Rydberg blockade on a 19-site patch of the maple-leaf lattice, at detuning Δ = 2

19 atoms sit on a triangular grid of spacing 1 (dots are empty):
 .   .   1   2   .   .
   3   4   5   6   .   .
 7   8   .   9  10   .
  11  12  13  14  15  16
 .  17  18   .   .  19
A radius of 1.3 blockades 35 pairs. No such pair may be doubly excited. In units of half the Rabi frequency, H = −Σ σˣᵢ − Δk on the allowed configurations, where k counts excited atoms and Δ = 2. Bound the lowest energy E₀.

Bounds, including those on Hψ/ψ, ⟨k⟩ and the cliques' levels, are rounded outwards (lower ones down, upper ones up). Widths come from the printed bounds.

Keeping the blockade only inside the cliques {1,2,5}, {3,4,8}, {6,9,10}, {7,11}, {12,17,18}, {13,14}, {15,16,19} enlarges the space, which can only lower the energy. Each clique is then a superatom whose drive grows as √size, with lowest level −(2 + √(4 + 4×3))/2 = −3 and −(2 + √(4 + 4×2))/2 > −2.733, so E₀ ≥ −5×3 − 2×2.733 = −20.466.

Off-diagonal elements are ≤ 0, so E₀ ≥ min Hψ/ψ for any ψ > 0 (Barta). The N(k) configurations with k excitations leave at most F(k) atoms free to be excited. Take ψ = 1.08ᵏ. Then Hψ/ψ (last column) is lowest for an excited set that leaves the most free:
k | N | such a set | its free atoms | F | −k/1.08 − 2k − 1.08F ≥
0 | 1 | {} | {1…19} | 19 | −20.52
1 | 19 | {16} | {1…14,17,18} | 16 | −20.21
2 | 136 | {1,3} | {6,9…19} | 12 | −18.82
3 | 460 | {2,4,7} | {9,10,12…19} | 10 | −19.58
4 | 755 | {1,3,11,18} | {6,9,10,14,15,16,19} | 7 | −19.27
5 | 548 | {1,3,6,11,18} | {14,15,16,19} | 4 | −18.95
6 | 131 | {1,3,6,11,14,18} | {16,19} | 2 | −19.72
7 | 4 | {1,3,6,11,14,16,18} | {} | 0 | −20.49
So this ψ gives E₀ ≥ −20.52. From above, ψ = 1.2ᵏ weights the rows by N×1.44ᵏ ≈ 1, 27.4, 282, 1374, 3246, 3393, 1168, 51.4. The unrounded weights give ⟨k⟩ ≥ 4.404, so E₀ ≤ −(2 + 2/1.2)⟨k⟩ ≤ −16.14.

Now let ψ be any function of k. Barta gives E₀ ≥ −19.45 if every ratio r(k) = ψ(k+1)/ψ(k) has F(k)r(k) ≤ 19.45 − 2k − k/r(k−1). Rounding each down:
  r(0) = 19.45/19 → 1.023
  r(1) = (19.45 − 2 − 1/1.023)/16 → 1.029
  r(2) = (19.45 − 4 − 2/1.029)/12 → 1.125
  r(3) = (19.45 − 6 − 3/1.125)/10 → 1.078
  r(4) = (19.45 − 8 − 4/1.078)/7 → 1.105
  r(5) = (19.45 − 10 − 5/1.105)/4 → 1.231
  r(6) = (19.45 − 12 − 6/1.231)/2 → 1.287
and finally 19.45 − 14 − 7/1.287 ≈ 0.011 ≥ 0. This is a tridiagonal eigenproblem with squared off-diagonals (k+1)F(k) = 19, 32, 36, 40, 35, 24, 14. Rayleigh's upper bound replaces F(k) by its mean (k+1)N(k+1)/N(k), giving 19, 2²×136/19 ≈ 28.6, 3²×460/136 ≈ 30.4, 4²×755/460 ≈ 26.3, 5²×548/755 ≈ 18.1, 6²×131/548 ≈ 8.61, 7²×4/131 ≈ 1.50.

Barta's and Rayleigh's bounds, each optimized separately, with parameters counted after symmetry and widths relative to the 3.3508 that driving provably gains below −14:
  ψ(k), from the two tridiagonal eigenvalues (7 parameters): [−19.4465, −16.2751], 95%
  a factor per excited atom (18 parameters): [−19.7240, −17.3214], 72%
  × a function of k (24 parameters, 0.1 s): [−18.7858, −17.3246], 44%
  × a factor per free atom (41 parameters, 0.5 s): [−17.6880, −17.3372], 10%
  × pair factors at distance 2 in the blockade graph (67 parameters, 2 s): [−17.6367, −17.3374], 8.9%
  eigenvector (all 2054 configurations): [−17.3509, −17.3508]

Eigenvectors also give E₀ ≥ −15.9844 at Δ = 1.75 and −18.7971 at 2.25. By concavity in Δ, the ground state's ⟨k⟩ lies between 4(17.3508 − 15.9844) = 5.4656 and 4(18.7971 − 17.3508) = 5.7852.